A Delsarte–Yudin test of 3 mutually unbiased bases in dimension 11 as a ground state of 1/r³ on ℂP¹⁰

N = 33 pure states of a system with 11 levels act as classical particles. Unit vectors x and y have the distance r = √(1 − |⟨x,y⟩|²). The energy E sums 1/r³ over all 528 pairs, and E₀ is its minimum. The candidate is 3 of the 12 mutually unbiased bases that are known to exist here.

Bounds are rounded outwards (lower ones down, upper ones up). Unlike other decimals, differences from a bound (also as percentages) use its printed value.

A vector is orthogonal to the 10 others of its basis, and has squared overlap 1/11 with the 22 in other bases.

With t = |⟨x,y⟩|², a pair has f(t) = 1/(1 − t)^(3/2). The zonal polynomials of ℂP¹⁰ are P₁ = (11t − 1)/10, P₂ = (78t² − 24t + 1)/55, P₃ = (455t³ − 273t² + 39t − 1)/220, … Decimals are calculated from unrounded values, and then rounded.
t | partners n | f | P₁ | P₂ | P₃
0 | 10 | 1 | −1/10 | 1/55 | −1/220
1/11 | 22 | 1.15369 | 0 | −13/1331 | 42/14641
So E/N = ½ Σ n f = 17.69059. The candidate's structure factors S_k = 1 + Σ n P_k are S₁ = 0, S₂ = 117/121, S₃ = 2709/2662, so it's a 1-design. Any configuration's S_k are sums of squares, and for h = Σ c_k P_k,
2E/N = 33c₀ − h(1) + Σ n (f − h) + Σ_(k≥1) c_k S_k.
A bound needs h ≤ f and c₁, c₂, … ≥ 0.

Interpolating f at its own 0, 1/11, 1/11 gives Newton coefficients 1, 1.690587, 2.343011, and h = 1.169826 + 1.998648 P₁ + 1.652123 P₂. It proves E₀/N ≥ 16.8918, and misses the candidate by (c₂S₂)/2 ≈ 0.799.

With S₁ = 0 the 32 partners have the mean t = 1/16, so Jensen's inequality suggests a tangent there. At t = 1/16, f = 1.101649 and f′ = 1.762638, so the tangent is h = 1.151724 + 1.602398 P₁. The slack f − h = (t − 1/16)² f⁽²⁾(ξ)/2 is nonnegative, like every derivative of f. Hence E₀/N ≥ (33c₀ − h(1))/2 ≈ (33 × 1.151724 − 2.75412)/2, and
17.6263 ≤ E₀/N ≤ 17.6906.

These bounds differ by 0.0643, which is 5.7% of the 1.13 saved over random positions. Of the slack, 66.3% comes from t = 0 and 33.7% from t = 1/11. The candidate is not a ground state: numerical descent reaches a verified E/N ≤ 17.6266, which is below the candidate's E/N by 0.0640, or over 99% of the gap. So 17.6263 ≤ E₀/N ≤ 17.6266.